Counting the levels of a sum of two powers

In the continuum in three dimensions, H = −∇² + V(r) (ħ = 1, mass ½), with V(r) = r^(5/2) + r. For E = 30, 22 and 15, limit the number N(ℓ) of levels below E with angular momentum ℓ, and the total Σ(2ℓ + 1)N(ℓ).

Limits and their constants are rounded outwards to the digits shown (lower ones down, upper ones up), before being turned into whole counts. The tables' limits and the percentages come from the printed numbers.

In t = ln r, N(ℓ) counts the levels of −d²/dt² − q below −λ², where λ = ℓ + ½ and q = r²(E − V). At E = 30, q = 30r² − r³ − r^(9/2), which peaks at r ≈ 2.7 and vanishes at 3.70. As q ≤ 111.8 ≤ 11.5², only ℓ ≤ 10 can count (Hardy). Each nodal interval needs its own share of ∫q₊^p dt, where q₊ = max(q, 0) (Bargmann for p = 1, otherwise Glaser–Martin–Grosse–Thirring):
∫q₊ dt ≈ 108.35, times 1/2, gives N ≤ 54.18/λ
∫q₊² dt ≈ 8028.3, times 3/16, gives N ≤ 1506/λ³
∫q₊⁴ dt ≈ 6.8559×10⁷, times 945/8192, gives N ≤ 7909000/λ⁷
∫√q₊ dt ≈ 16.225, times 2/π, gives N ≤ 10.33, as V is monotonic (Calogero–Cohn)
Solvable wells in t, with y ∝ r^b, give both limits. Morse's c + A(2y − y²) has ⌈(√A − √(λ² − c))/|b| − ½⌉ levels. A negative count means none. Interval arithmetic proves:
(a) Aimed at ℓ = 0, y = (r/2.7)^(5/2) allows q ≥ 110(2y − y²), so N ≥ ⌈3.695 − 2λ/5⌉.
(b) Aimed at ℓ = 0, y = (r/2.7)² allows q ≤ 120(2y − y²), so N ≤ ⌈4.978 − λ/2⌉.
The table has the three integral limits that depend on λ, which are to be rounded down, and the lettered ones, which are to be rounded up. Then come the range that all the limits prove, Calogero and Cohn's included, and the true N from a validated node count.
ℓ | p=1 | p=2 | p=4 | (a) | (b) | proved | N
0 | 108.4 | 12100 | 1020000000 | 3.49 | 4.73 | 4–5 | 5
1 | 36.2 | 447 | 463000 | 3.09 | 4.23 | 4–5 | 4
2 | 21.7 | 96.4 | 13000 | 2.69 | 3.73 | 3–4 | 4
3 | 15.5 | 35.2 | 1230 | 2.29 | 3.23 | 3–4 | 3
4 | 12.1 | 16.6 | 212 | 1.89 | 2.73 | 2–3 | 3
5 | 9.86 | 9.06 | 51.95 | 1.49 | 2.23 | 2–3 | 2
6 | 8.34 | 5.49 | 16.2 | 1.09 | 1.73 | 2 | 2
7 | 7.23 | 3.57 | 5.93 | 0.69 | 1.23 | 1–2 | 1
8 | 6.38 | 2.46 | 2.47 | 0.29 | 0.73 | 1 | 1
9 | 5.71 | 1.76 | 1.14 | −0.11 | 0.23 | 0–1 | 1
10 | 5.16 | 1.31 | 0.57 | −0.51 | −0.27 | 0 | 0
The total, 184, is bracketed by 4 + 12 + 15 + 21 + 18 + 22 + 26 + 15 + 17 = 150 and 5 + 15 + 20 + 28 + 27 + 33 + 26 + 30 + 17 + 19 = 220. For ℓ ≤ 10, Bargmann alone allows 1144, and all the integrals 512. Numerically, as λ rises from ½, N drops at λ ≈ 1.33, 3.35, 5.39, 7.45 and 9.53. These have Σλ ≈ 27.05 and Σλ³ ≈ 1476, which are 50% and 98% of their Lieb–Thirring limits, 54.18 and 1506.

At E = 22, q = 22r² − r³ − r^(9/2), which peaks at r ≈ 2.3 and vanishes at 3.23. As q ≤ 61.81 ≤ 8.5², only ℓ ≤ 7 can count. The integrals are about 60.058, 2460.3, 6420900 and 12.091, so N ≤ 30.03/λ, 461.4/λ³, 740700/λ⁷ and 7.70.
(a) Aimed at ℓ = 0, y = (r/2.3)^(5/2) allows q ≥ 61(2y − y²), so N ≥ ⌈2.624 − 2λ/5⌉.
(b) Aimed at ℓ = 0, y = (r/2.3)² allows q ≤ 63(2y − y²), so N ≤ ⌈3.469 − λ/2⌉.
ℓ | p=1 | p=2 | p=4 | (a) | (b) | proved | N
0 | 60.1 | 3700 | 94900000 | 2.42 | 3.22 | 3–4 | 4
1 | 20.1 | 137 | 43400 | 2.02 | 2.72 | 3 | 3
2 | 12.1 | 29.6 | 1220 | 1.62 | 2.22 | 2–3 | 3
3 | 8.58 | 10.8 | 116 | 1.22 | 1.72 | 2 | 2
4 | 6.68 | 5.07 | 19.9 | 0.82 | 1.22 | 1–2 | 2
5 | 5.46 | 2.78 | 4.87 | 0.42 | 0.72 | 1 | 1
6 | 4.62 | 1.69 | 1.52 | 0.02 | 0.22 | 1 | 1
7 | 4.01 | 1.10 | 0.56 | −0.38 | −0.28 | 0 | 0
The total, 84, is bracketed by 3 + 9 + 10 + 14 + 9 + 11 + 13 = 69 and 4 + 9 + 15 + 14 + 18 + 11 + 13 = 84.

At E = 15, q = 15r² − r³ − r^(9/2), which peaks at r ≈ 2.0 and vanishes at 2.73. As q ≤ 29.44 ≤ 5.5², only ℓ ≤ 4 can count. The integrals are about 28.72003, 560.51, 331850 and 8.3731, so N ≤ 14.37/λ, 105.1/λ³, 38290/λ⁷ and 5.34.
(a) Aimed at ℓ = 0, y = (r/2)^(5/2) allows q ≥ 29(2y − y²), so N ≥ ⌈1.654 − 2λ/5⌉.
(b) Aimed at ℓ = 0, y = (r/2)² allows q ≤ 30(2y − y²), so N ≤ ⌈2.239 − λ/2⌉.
ℓ | p=1 | p=2 | p=4 | (a) | (b) | proved | N
0 | 28.8 | 841 | 4910000 | 1.45 | 1.99 | 2 | 2
1 | 9.58 | 31.2 | 2250 | 1.05 | 1.49 | 2 | 2
2 | 5.75 | 6.73 | 62.8 | 0.65 | 0.99 | 1 | 1
3 | 4.11 | 2.46 | 5.96 | 0.25 | 0.49 | 1 | 1
4 | 3.20 | 1.16 | 1.03 | −0.15 | −0.01 | 0 | 0
The total is exactly 2 + 6 + 5 + 7 = 20.